Moment hierarchy for the spin-1/2 Heisenberg model on a modulated pyrochlore lattice, J = (1, 0.8, −1, 1)

Spins 1/2 sit on an infinite pyrochlore lattice with a periodic pattern of couplings. Its 3D cell has eight sites (A1 to A4, B1 to B4), and B2(0,0,−1) is B2 shifted by (0,0,−1) cells. Each cell's 24 bonds form four symmetry classes:
class 1, J₁ = 1: A1–B2(0,0,−1), A1–B4, A2–B1, A2–B3(−1,1,−1), A3–B2, A3–B4(0,−1,0), A4–B1(1,0,0), A4–B3 (making chains)
class 2, J₂ = 0.8: A1–A2, A1–A2(1,0,0), A3–A4, A3–A4(−1,0,0) (making chains)
class 3, J₃ = −1: A1–B1, A1–B3(0,1,−1), A2–B2(−1,0,−1), A2–B4, A3–B1, A3–B3, A4–B2, A4–B4(1,−1,0) (making chains)
class 4, J₄ = 1: B1–B4, B1–B4(0,−1,0), B2–B3, B2–B3(0,1,0) (making chains)
H = Σ J Sᵢ·Sⱼ counts each bond once, with ħ = 1. Bound the ground-state energy per site, e.

Bounds and proved ranges are rounded outwards (lower ends down, upper ends up), and a tiny safety margin can shift even round values. Gaps and percentages come from the printed numbers.

Let c₁, c₂, c₃, c₄ be the means of ⟨S·S⟩ over each class. Then e = c₁ + 0.4 c₂ − c₃ + 0.5 c₄. Adding angular momenta shows −c₃ ≥ −1/4 on a bond, 2c₁ + c₄ ≥ −5/4 on a three-arm star (B1, A2, B4, A4(−1,0,0)), 2c₁ + 2c₂ ≥ −3/2 on a four-arm star (A1, A2, B4, A2(1,0,0), B2(0,0,−1)) and 2c₁ + 2c₄ ≥ −3/2 on a four-arm star (B1, A2, B4, A4(−1,0,0), B4(0,−1,0)). Multiplying by 1, 0.1, 0.2 and 0.2 and summing gives e ≥ −0.9750.

Any state bounds e from above. These repeat a unit along the given cell vectors, perhaps with commuting or disjoint gates on top, so that interval arithmetic can evaluate them on the infinite lattice.
optimized unit | repeated by | e ≤
eight unentangled spins | (1,0,0) (0,1,0) (0,0,1) | −0.725 + 10⁻⁶
eight spins with 24 commuting gates exp(−iθSᶻSᶻ), one a bond, in local axes | (1,0,0) (0,1,0) (0,0,1) | −0.8303
one 16-site cluster | (1,0,0) (0,1,1) (0,1,−1) | −0.7979
one 16-site cluster joined by four 4-site gates | (1,0,0) (0,1,1) (0,1,−1) | −0.8394

The matrix ⟨P†Q⟩ over any list of operators is positive semidefinite in every state. A ground state averaged over symmetries keeps its energy, so entries can be equated under translations and 8 point operations, and many vanish or coincide by spin symmetries and time reversal. Optimizing over the remaining entries, or moments, is a semidefinite program, whose dual certificate is verified in interval arithmetic. Lists are centred on A1 and B1, with 1 included, and reach is the sum of an operator's sites' distances from the centre, in bonds. For example, with A1, B4, A2 as sites 0 to 2, the matrix's real part, summed over components, includes
P \ Q | S₀ | S₁ | S₂ | iS₀×S₁ | iS₀×S₂
S₀ | 3/4 | c₁ | c₂ | −c₁ | −c₂
S₁ | c₁ | 3/4 | c₃ | c₁ | 0
S₂ | c₂ | c₃ | 3/4 | 0 | c₂
iS₀×S₁ | −c₁ | c₁ | 0 | 3/8 − (1/2)c₁ | (1/2)c₃
iS₀×S₂ | −c₂ | 0 | c₂ | (1/2)c₃ | 3/8 − (1/2)c₂

rung | operators added (how many at each centre) | moments | e ≥ | relative gap to −0.8394 | uncertified c₁, c₂, c₃, c₄ | seconds
1 | Sᵢ to reach 1 (7+7) | 16 | −2.1751 | 159% | −0.750, −0.750, 0.750, −0.750 | <0.1
2 | Sᵢ to reach 2 (25+25) | 94 | −2.1751 | 159% | −0.750, −0.750, 0.750, −0.750 | <0.1
3 | Sᵢ·Sⱼ on bonds to reach 2 (12+12) | 127 | −1.0491 | 25% | −0.436, −0.405, 0.249, −0.404 | <0.1
4 | Sᵢ×Sⱼ on bonds to reach 3 (30+30) | 531 | −0.9029 | 7.6% | −0.359, −0.341, 0.234, −0.347 | 0.2
5 | rank-2 SᵢSⱼ on bonds to reach 2 (12+12) | 531 | −0.9029 | 7.6% | −0.359, −0.341, 0.234, −0.347 | 0.2
6 | products of spins two steps apart to reach 2 (81+81) | 1384 | −0.8869 | 5.7% | −0.352, −0.335, 0.230, −0.340 | 2
7 | three-spin products to reach 2 (60+60) | 1384 | −0.8826 | 5.1% | −0.350, −0.332, 0.230, −0.339 | 3
8 | Sᵢ to reach 3 (73+73); Sᵢ·Sⱼ on bonds to reach 3 (30+30); rank-2 SᵢSⱼ on bonds to reach 3 (30+30); three-spin products to reach 3 (140+140) | 4406 | −0.8690 | 3.5% | −0.345, −0.327, 0.227, −0.334 | 33
Rank 2 is the symmetric traceless part of the tensor product, and pairs two steps apart get all three products. Three-spin products live on connected triples, as Sᵢ(Sⱼ·Sₖ) and Sᵢ·(Sⱼ×Sₖ). The levels of a three-arm star require 2c₁ + c₂ ≥ −1.25, but rungs 1, 2 and 3 have −2.250, −2.250 and −1.277. Rung 4 has −1.059.

Starting from rung 7's −0.8826, each group of operators is either dropped or extended by one shell, and the extensions' gains were used to choose rung 8:
operators | e ≥ if dropped | next reach (how many) | moments | e ≥ if extended
Sᵢ | −0.8941 | 3 (73+73) | 2910 | −0.8718
Sᵢ·Sⱼ on bonds | −0.8826 | 3 (30+30) | 1676 | −0.8817
Sᵢ×Sⱼ on bonds | −0.8926 | 4 (48+48) | 2288 | −0.8816
rank-2 SᵢSⱼ on bonds | −0.8826 | 3 (30+30) | 1676 | −0.8826
products of spins two steps apart | −0.8900 | not run | – | –
three-spin products | −0.8869 | 3 (140+140) | 2112 | −0.8793
Dropping Sᵢ costs most, 0.0115 or 27% of that rung's gap. Of the extensions that were run, that of Sᵢ gains most, 0.0108 or 25% of that rung's gap. Adding Sᵢ·Sⱼ on bonds gained 1.126 at first, but none of that is lost by dropping them now.

Rung 8 raises the −0.9750 worked out above to −0.8690, with a separate certificate that isn't printed. So −0.8690 ≤ e ≤ −0.8394, which is 0.1144 to 0.1440 below the unentangled state's −0.725. Quantum Monte Carlo on 1152 sites at temperature 1/40 gives an uncertified −0.8456 ± 0.0002, 79% of the way from the lower bound to the upper. Minimizing and maximizing a mean under rung 7 and e ≤ −0.8394 bounds it too.
symmetry-averaged mean | rung 8, uncertified | best trial state | proved range
c₁ | −0.345 | −0.329 | −0.418 to −0.260
c₂ | −0.327 | −0.312 | −0.413 to −0.207
c₃ | 0.227 | 0.224 | not run
c₄ | −0.334 | −0.322 | −0.415 to −0.222
S·S on A1–A3 (2 steps) | 0.203 | not run | ≥ 0.051
S·S on A1–A3(0,1,0) (2 steps) | 0.216 | not run | ≥ 0.064
S·S on A1–A4 (3 steps) | −0.215 | not run | −0.384 to 0.034
S·S on A1–A1(0,1,0) (3 steps) | 0.214 | not run | not run
S·S on A1–A1(0,0,1) (4 steps) | 0.205 | not run | not run

At other values of J₄, rung 7 and a state with commuting gates, its repeating unit and angles chosen afresh for each row, give these bounds, beside the rung's uncertified means:
J₄ | e ≥ | e ≤ | relative gap | c₁ | c₂ | c₃ | c₄ | S·S on A1–A3
0.25 | −0.7647 | −0.7205 | 6.1% | −0.38 | −0.31 | 0.23 | −0.28 | 0.20
0.5 | −0.8017 | −0.7550 | 6.2% | −0.37 | −0.32 | 0.23 | −0.31 | 0.21
0.75 | −0.8411 | −0.7917 | 6.2% | −0.36 | −0.33 | 0.23 | −0.32 | 0.21
1.25 | −0.9257 | −0.8704 | 6.4% | −0.34 | −0.34 | 0.23 | −0.35 | 0.21
1.5 | −0.9702 | −0.9118 | 6.4% | −0.33 | −0.34 | 0.23 | −0.36 | 0.22
2 | −1.0625 | −0.9978 | 6.5% | −0.32 | −0.35 | 0.23 | −0.38 | 0.22